Finite-size gap criteria for a qutrit chain with a matrix-product ground state

On an infinite chain with the states |0⟩, |1⟩, |2⟩, Ω has amplitudes ⋯A(s₁)A(s₂)⋯, where
A(0) = [[2,−1], [0,0]]
A(1) = [[0,0], [1,−2]]
A(2) = [[1,1], [0,0]]
In H = Σhᵢ, each h projects 2 adjacent sites on the kernel of their density matrix in Ω. Bound the bulk gap Δ.

All bounds are rounded outwards (lower ones down, upper ones up). The percentage width comes from the printed bounds.

The entries of A(s₁)A(s₂) give the 2-site states that occur in Ω:
(1,1): 4|00⟩ − |01⟩ + 2|02⟩ + 2|20⟩ + |21⟩ + |22⟩
(1,2): −2|00⟩ + 2|01⟩ + 2|02⟩ − |20⟩ − 2|21⟩ + |22⟩
(2,1): 2|10⟩ − 2|11⟩ + |12⟩
(2,2): −|10⟩ + 4|11⟩ + |12⟩
They span 4 of 9 dimensions. Products of length 2 span all 2×2 matrices and 3 sites have exactly 4 zero-energy states. So on any longer stretch those differ only by their end indices, and Ω is the infinite chain's only one. The range of h is the orthogonal complement, spanned by these orthogonal vectors (squared norms in brackets):
φ₁ = |01⟩ + |21⟩ (2); φ₂ = |00⟩ + |01⟩ − |02⟩ − |21⟩ (4); φ₃ = |00⟩ + |02⟩ − 2|20⟩ − 2|22⟩ (10); φ₄ = |00⟩ − |01⟩ − |02⟩ − 4|20⟩ + |21⟩ + 4|22⟩ (36)
φ₅ = 2|10⟩ + |11⟩ − 2|12⟩ (9)

H² is H plus anticommutators, and only those of overlapping terms can be negative. Projectors obey {h₁,h₂} ≥ −c(h₁ + h₂), where c² is the largest eigenvalue x < 1 of h₁h₂. Its distinct blocks with such an x above 0, with the inner products of the unnormalized vectors:
On the 18 states connected to |000⟩ h₁ and h₂ have ranks 12 and 10; (9x − 2)(5x − 2)(x − 1)⁶ = 0; x = 2/5
φ₅|0⟩, φ₅|1⟩, φ₅|2⟩ against |1⟩φ₁, |1⟩φ₂, |1⟩φ₃, |1⟩φ₄, |1⟩φ₅: [[0,2,6,10,2], [0,4,0,−4,1], [0,−2,6,−10,−2]]; (9x − 4)(5x − 4)(x − 1) = 0; x = 4/5
So c ≤ 0.895: H² ≥ (1 − 2c)H has coefficient −0.79 and fails.

Finite-size criteria. Let εₘ be the least nonzero level of m consecutive terms. Here ε₅ ≥ 0.1055, so for weights wⱼ the translates of (Σwⱼhⱼ)² sum to at least ε₅(Σwⱼ)²H/5, by Cauchy–Schwarz. That sum counts the products of terms n apart with weight qₙ = Σwⱼwⱼ₊ₙ. Compared with q₁H², it lacks only products of commuting terms, which are ≥ 0, and h² = h bounds its excess.
Knabe's flat weights: w = (1, 1, 1, 1, 1), q = (5, 4, 3, 2, 1), so 4H² + H ≥ (5²/5)·0.1055H, which is empty unless ε₅ > 1/5.
Gosset and Mozgunov's j(m + 1 − j): w = (5, 8, 9, 8, 5), q = (259, 224, 154, 80, 25), so 224H² + 35H ≥ (35²/5)·0.1055H, which is empty unless ε₅ > 1/7.

The transfer map E(X) = ΣA(s)XA(s)ᵀ is [[5,−1,−1,2], [0,0,0,0], [0,0,0,0], [1,−2,−2,4]] on X₁₁,X₁₂,X₂₁,X₂₂. From x²(x − 3)(x − 6) = 0 its top eigenvalue is λ = 6, with left eigenvector L = [[2,−1], [−1,2]] and right R = diag(2, 1). The next in modulus is 3, so the correlation length is 1.44.

Upper bound. Superpose, with phases zˣ = e^(ikx), the states in which site x has B in place of A, where B(0) = 3e₁₁, B(1) = e₂₁, B(2) = 2e₁₁ in matrix units eᵢⱼ. A term of H feels only the copies with B under it, and each φ with N ≠ 0 contributes:
φ | N = ⟨φ|BA + zAB⟩ | tr(N†LNR)/‖φ‖²
φ₂ | 3e₁₁ − 6e₁₂ | 27
φ₃ | −3e₁₁ | 18/5
φ₄ | −5e₁₁ + 10e₁₂ | 25/3
φ₅ | 2e₂₁ − 4e₂₂ | 16/3
The sum 664/15, over λ²tr(LR) = 216, is the energy per site: 83/405 at k = 0. Less their component 1 along Ω, copies 0,1,2,3 sites apart overlap by 5/9, 1/3, 1/6, 1/12, and the Fourier sum of all overlaps is the squared norm per site, 17/9. So Δ ≤ 83/765. The single mode Σₓe^(ikx)(Oₓ − ⟨O⟩)Ω with O = |1⟩⟨1| and k = 0 gives 7/54. Optimizing B on 1, 2, 3, 4, 5 sites (8, 24, 72, 216, 648 parameters, 1 s) gives Δ ≤ 0.10797, 0.10788, 0.10785, 0.10783, 0.10783 at k = 0.

The lower bounds from each length follow, but no length makes a finite-size criterion positive. A semidefinite program also finds a γ for which H² − γH splits into positive m-term pieces and positive distant products, so Δ ≥ γ.
m | largest matrix | εₘ ≥ | unknowns in the program | γ | seconds
2 | 18 | 0.1055 | 11 | 0.1057 | 0.01
3 | 54 | 0.1055 | 164 | 0.1065 | 0.04
4 | 162 | 0.1055 | 1703 | 0.10716 | 2
5 | 486 | 0.1055 | – | not run | 0.1

So 0.10716 ≤ Δ ≤ 0.10783, a width of 0.62% of the upper bound.

Multiplying A(2) by t and rebuilding h gives these brackets, from γ on 4 terms and B on 4 sites:
t | correlation length | Δ
1/3 | 1.88 | 0.0243 to 0.0244
1/2 | 1.79 | 0.0473 to 0.0474
1 | 1.44 | 0.107 to 0.108
2 | 0.910 | 0.163 to 0.167
3 | 0.649 | 0.198 to 0.201